Boundary terms in a cluster bound for the attractive Hubbard model on the sawtooth chain at n = 3/2

Spin-½ electrons move on an infinite one-dimensional lattice with sites A and B in each cell. Each cell's bonds, with the far end's cell offset in brackets, are of two types:
  α (base): A–A(1), with t = 1
  β (teeth): A–B, B–A(1), with t = 0.7
Coordination numbers are 4 for A, and 2 for B.

  H = −Σ_bonds t T_ij + Σ_sites U d_i,

with T_ij = Σ_σ (c†_iσ c_jσ + h.c.), n_i = n_i↑ + n_i↓ and d_i = n_i↑ n_i↓. Here U = −4. There are n = 3/2 electrons per site, or 3 per cell, and e is the ground-state energy per site.

Take the cluster A0 B0 A1 B1 A2 A3, with sites numbered 1 to 6 in that order. Sites are named by position, so B1 is site B of cell 1. Which equalities between the means of equivalent operators raise its lower bound on e most, once the weights of H's own terms are optimized?

Bounds are rounded outwards (lower ones down, upper ones up). Gaps and percentages come from the printed numbers.

Averaging a ground state over the lattice's symmetries keeps its energy and gives equivalent terms equal means. So if a cluster operator h has the same total coefficient, for each type of term, as one cell of H − μ Σ n_i, then 2e − 3μ = ⟨h⟩, which is at least the lowest level λ of h over all sectors of particle number and Sᶻ. Each bound has its own best μ, and a cluster's means refer to a mixture of the lowest states of h with the right density. The cluster has the bonds α 13 35 56, β 12 23 34 45. Equal weights give
  h = −(1/3)(T_13 + T_35 + T_56) − 0.35(T_12 + T_23 + T_34 + T_45) − (d_1 + d_3 + d_5 + d_6) − 2(d_2 + d_4) − μ[0.25(n_1 + n_3 + n_5 + n_6) + 0.5(n_2 + n_4)],
and e ≥ −3.48890 at μ ≈ −1.28. The largest sector has 400 states. Some of the means that should agree are (uncertified)
  d_1 0.720, d_3 0.232, d_5 0.288, d_6 0.667;
  d_2 0.963, d_4 0.821;
  T_13 1.077, T_35 0.690, T_56 1.232;
  T_12 −0.030, T_23 0.330, T_34 0.588, T_45 0.547;
  n_1 1.568, n_3 0.703, n_5 0.826, n_6 1.498;
  n_2 1.951, n_4 1.751.
The optimized weights, at μ = −1.43, round to
  h = −0.31 T_13 − 0.52 T_35 − 0.17 T_56 − 0.21 T_12 − 0.3 T_23 − 0.46 T_34 − 0.43 T_45 − 0.24 d_1 − 2.24 d_3 − 1.58 d_5 + 0.06 d_6 − 1.31 d_2 − 2.69 d_4 + 0.02 n_1 + 0.86 n_3 + 0.62 n_5 − 0.07 n_6 + 0.45 n_2 + 0.98 n_4.
With 0, 1, 2, … electrons the lowest levels are about 0.00, −0.39, −1.52, −1.68, −2.16, −2.25, −2.41, −2.46, −2.527, −2.527, −2.529, −2.31, −2.28. The proved minimum gives e ≥ [−2.52862 − 1.43 × 3]/2 = −3.40931. A separate certificate, not shown, has less rounded coefficients, and its own minimum over all particle numbers gives −3.40861.

Upper bounds come from trial states. Uncorrelated sites, filled at random so as to minimize just the on-site terms, have energy −3. A BCS state (on-site pair amplitudes up to 0.38) gives e ≤ −3.32804. Matrix-product states of bond dimension 16, 40 and 100 give e ≤ −3.36293, −3.36469 and −3.36488. A gap is the distance from a lower bound to −3.36488, relative to the energy −3 + 3.36488 = 0.36488 gained over the uncorrelated sites.

If operators F and G are equivalent in the lattice, a multiple of F − G may be added to h, and the best one forces ⟨F⟩ = ⟨G⟩. We write X_ij = Σ_σ (c†_iσ c_jσ + h.c.) n_i,−σ, Y_ij = Σ_σ (c†_iσ c_jσ + h.c.)(n_i,−σ − n_j,−σ)² and R_kij = c†_k↑ c†_k↓ (c_i↓ c_j↑ + c_j↓ c_i↑) + h.c. For the five types of operator whose means disagree most, among simple ones on up to three orbitals, imposing just the most violated relation gives
  n_4 T_36 − n_4 T_15, with mean 0.154: e ≥ −3.40812;
  n_1 T_36 − n_6 T_15, with mean 0.133: e ≥ −3.40814;
  n_5 T_36 − n_3 T_15, with mean 0.116: e ≥ −3.40774;
  T_36 − T_15, with mean 0.081: e ≥ −3.40813;
  d_4 T_36 − d_4 T_15, with mean 0.077: e ≥ −3.40811.
Each step below makes such trials and keeps the best, reoptimizing all coefficients. An arrow is a translation, and ~ another symmetry.
step | F | G | their sites | ⟨F⟩, ⟨G⟩ before | both after | lower bound | its rise as a share of the starting gap
1 | n_5 T_36 | n_3 T_15 | A2 A1 A3 → A1 A0 A2 | −0.519, −0.635 | −0.567 | −3.40774 | 2.0%
2 | R_156 | R_613 | A0 A2 A3 ~ A3 A0 A1 | 0.033, −0.040 | −0.007 | −3.40698 | 1.7%
3 | n_5 T_13 | n_3 T_56 | A2 A0 A1 ~ A1 A2 A3 | 1.240, 1.167 | 1.212 | −3.40660 | 0.9%
4 | n_2 n_4 n_5 | n_1 n_2 n_4 | B0 B1 A2 ~ A0 B0 B1 | 3.907, 3.838 | 3.873 | −3.40628 | 0.7%
5 | n_3 T_46 | n_5 T_14 | A1 B1 A3 ~ A2 A0 B1 | −0.248, −0.299 | −0.274 | −3.40608 | 0.5%
6 | n_2 T_15 | n_4 T_36 | B0 A0 A2 → B1 A1 A3 | −0.179, −0.224 | −0.204 | −3.40590 | 0.4%
7 | Y_12 | Y_23 | A0 B0 ~ B0 A1 | 0.214, 0.175 | 0.184 | −3.40455 | 3.1%
8 | n_4 n_5 n_6 | n_2 n_3 n_5 | B1 A2 A3 → B0 A1 A2 | 1.418, 1.339 | 1.364 | −3.40435 | 0.5%
9 | X_15 | X_36 | A0 A2 → A1 A3 | −0.026, −0.060 | −0.051 | −3.40302 | 3.0%
10 | n_6 T_45 | n_1 T_34 | A3 B1 A2 ~ A0 A1 B1 | 0.400, 0.360 | 0.373 | −3.40255 | 1.1%
11 | R_356 | R_635 | A1 A2 A3 ~ A3 A1 A2 | −0.035, −0.083 | −0.055 | −3.40224 | 0.7%
12 | n_5 T_34 | n_3 T_45 | A2 A1 B1 ~ A1 B1 A2 | 0.234, 0.212 | 0.225 | −3.40204 | 0.5%
13 | R_314 | R_325 | A1 A0 B1 ~ A1 B0 A2 | 0.060, 0.037 | 0.048 | −3.40186 | 0.4%
14 | R_235 | R_413 | B0 A1 A2 ~ B1 A0 A1 | −0.057, −0.082 | −0.071 | −3.40172 | 0.3%
15 | R_435 | R_213 | B1 A1 A2 → B0 A0 A1 | −0.031, −0.059 | −0.045 | −3.40139 | 0.8%

At step 7 the largest mismatch, 0.049 between n_1 n_2 n_3 and n_3 n_4 n_5, would have gained 0.00008, against 0.00135 for the one kept.

Optimizing the weights of H's terms imposes 13 relations and gives −3.40861. Whole families, with S_i the spin at i, P_ij = c†_i↑ c†_i↓ c_j↓ c_j↑ + h.c. and S_ij = ½ c†_i σ c_j + h.c. (σ being the Pauli matrices), add to that:
family | more relations | lower bound | share of that gap closed
+ R_kij | 28 | −3.40322 | 12%
+ n_k T_ij | 28 | −3.40469 | 9.0%
+ X_ij | 20 | −3.40492 | 8.4%
+ d_k T_ij | 28 | −3.40523 | 7.7%
+ d_k S_i·S_j | 28 | −3.40654 | 4.7%
+ n_k S_i·S_j | 28 | −3.40657 | 4.7%
+ S_i·S_j | 8 | −3.40673 | 4.3%
+ S_k·S_ij | 28 | −3.40673 | 4.3%
+ Y_ij | 8 | −3.40684 | 4.0%
+ n_i d_j | 20 | −3.40745 | 2.7%
+ P_ij | 8 | −3.40769 | 2.1%
+ T_ij | 3 | −3.40788 | 1.7%
+ n_i n_j | 8 | −3.40802 | 1.3%
+ d_i d_j | 8 | −3.40811 | 1.1%
+ n_k n_i n_j | 8 | −3.40816 | 1.0%
+ the families on up to two orbitals together | 83 | −3.40063 | 18%
The first eight families' largest mismatches at the optimized weights are R_356 −0.049 against R_513 −0.091; n_4 T_36 −0.165 against n_4 T_15 −0.319; X_63 −0.052 against X_51 −0.083; d_4 T_36 −0.079 against d_4 T_15 −0.156; d_5 S_1·S_6 −0.025 against d_3 S_1·S_6 −0.030; n_5 S_1·S_6 −0.063 against n_3 S_1·S_6 −0.073; S_2·S_3 −0.008 against S_1·S_2 −0.012; S_1·S_35 0.025 against S_6·S_35 0.009.
The last row took 8 s from a warm start, and the 15 chosen relations reach 90% of its gain over their starting point.

The gap 0.03575 of the best bound splits among the terms of H by the difference of their uncertified means:
term | coefficient per site | mean in the bound | in the best trial state | part of the gap
d_i on A | −2 | 0.4217 | 0.4592 | −0.075
d_i on B | −2 | 0.9502 | 0.9248 | 0.051
T_ij on α bonds | −0.5 | 1.0546 | 0.8692 | 0.093
T_ij on β bonds | −0.7 | 0.1852 | 0.2319 | −0.033

Result: −3.40063 ≤ e ≤ −3.36488, a gap of 9.8%. The lower bound comes from adding the families on up to two orbitals together, by a separate certificate that is not shown. The best mean-field energy found, −3.32804, is too high by 0.03684 to 0.07259.